Vibrational levels v = 0 to 5 of ⁷⁴Ge³⁴S

The ¹Σ⁺ state of ⁷⁴Ge³⁴S, not rotating, is modelled in cm⁻¹ on the whole line by

H = −1.63 d²/dx² + V, V = 48670y² + 300y³ + 1600y⁴ − 1000y⁵, y = 1 − e⁻ˣ < 1.

Here x = 1.5(r − 2.029) for a bond length r in Å, and the reduced mass 23.273 u gives the kinetic coefficient K = 1.63. V was fitted to CCSD(T)/def2-TZVPP energies from 1.83 to 2.31 Å (rms error 1 cm⁻¹ about its unrounded minimum) and made to keep a single well outside that range; the rounded numbers define H.

Enclose the eigenvalues E₀ < … < E₅. Could a single Morse curve have these 6 levels? All claims are about this model, not about experiment.

Bounds, including derived ones and any figure marked "at least", are rounded outwards (lower ones down, upper ones up). Unless stated otherwise, widths and differences come from the printed numbers.

A lower bound on E₅ from a trial function needs one on E₆ first. The Morse curve M = 48800(y + 0.0001)² − 4 lies under V, since V − M ≈ 4 − 9.76y − 130y² + 300y³ + 1600y⁴ − 1000y⁵ is never negative for y ≤ 1 (Sturm's theorem). Its levels, 564.1273(v + ½) − 1.63(v + ½)² − 4, are lower bounds by the min–max principle: E₀ ≥ 277.6, E₁ ≥ 838.5, E₂ ≥ 1396.1, E₃ ≥ 1950.4, E₄ ≥ 2501.5, E₅ ≥ 3049.3 and E₆ ≥ 3593.9.

As trial functions take φ_v = exp(−(172.487 − v)x − 172.97e⁻ˣ) L_v^(344.974 − 2v)(345.94e⁻ˣ), with L a Laguerre polynomial. They are the eigenfunctions of a Morse curve close to 48767(y + 9.83×10⁻⁵)², and their mean energies ε and variances σ² are rational. Kato's inequalities, ε − σ²/(β − ε) ≤ E_v ≤ ε + σ²/(ε − α) for E_(v−1) ≤ α < ε < β ≤ E_(v+1), pass each level's best bound so far to its neighbour. Going down, the first step is 3051.739987 − 1.2797/(3593.9 − 3051.739987) for E₅. Going up from E₀ ≤ 281.29511, the first step is 841.542650 + 0.5004/560.24754 for E₁.

v | ε | σ² | lower | upper
0 | 281.295103 | 0.2477 | 281.29466 | 281.29511
1 | 841.542650 | 0.5004 | 841.54175 | 841.54355
2 | 1398.714787 | 0.5465 | 1398.71380 | 1398.71577
3 | 1952.807615 | 0.5119 | 1952.80668 | 1952.80854
4 | 2503.817282 | 0.63957 | 2503.81611 | 2503.81845
5 | 3051.739987 | 1.2797 | 3051.73762 | 3051.74233

Lehmann's method uses all functions at once: if (H − λ)(H − 3593.9) is negative on a j-dimensional space, at least j levels lie between λ and 3593.9, and as at most 6 lie below that, E_(6−j) > λ. Take exp(−(167.487 + k)x − 172.97e⁻ˣ) for k = 0, …, N − 1, which span φ₀ to φ₅ at N = 6. With Ritz values from above, the widths, in parts per million of the fundamental (560.2 cm⁻¹), are as follows. The first row is the table above, and the others are taken before rounding. Only the first row's time includes optimizing the exponents.

functions | E₀ | E₁ | E₂ | E₃ | E₄ | E₅ | time
one each | 0.80 | 3.2 | 3.5 | 3.3 | 4.2 | 8.4 | 500 ms
N = 6 | <0.001 | 0.0027 | 0.017 | 0.32 | 0.79 | 3.6 | 6 ms
N = 10 | <0.001 | <0.001 | <0.001 | <0.001 | <0.001 | 0.012 | 8 ms
N = 14 | <0.001 | <0.001 | <0.001 | <0.001 | <0.001 | <0.001 | 10 ms

For v = 2 and 3, ε is provably below E_v (by up to 5.5×10⁻⁵), so the mean alone would have been a false upper bound. The best of these enclosures for ⁷⁴Ge³⁴S, rounded outwards, are:

v | E_v | E_v − 2E_(v−1) + E_(v−2)
0 | [281.29474, 281.29475] | –
1 | [841.54251, 841.54252] | –
2 | [1398.71483, 1398.71484] | [−3.07547, −3.07543]
3 | [1952.80767, 1952.80768] | [−3.07950, −3.07946]
4 | [2503.81708, 2503.81709] | [−3.08345, −3.08341]
5 | [3051.73917, 3051.73918] | [−3.08734, −3.08730]

A Morse spectrum has equal second differences, so these levels are not one. Extrapolating it from the lowest three gives 10E₂ − 15E₁ + 6E₀ for v = 5. That lies in [3051.77894, 3051.77925], and is too high by at least 0.039 cm⁻¹.

Gaps and ratios use the printed bounds unless stated. Intermediate decimals and uncertified values are each rounded from full precision.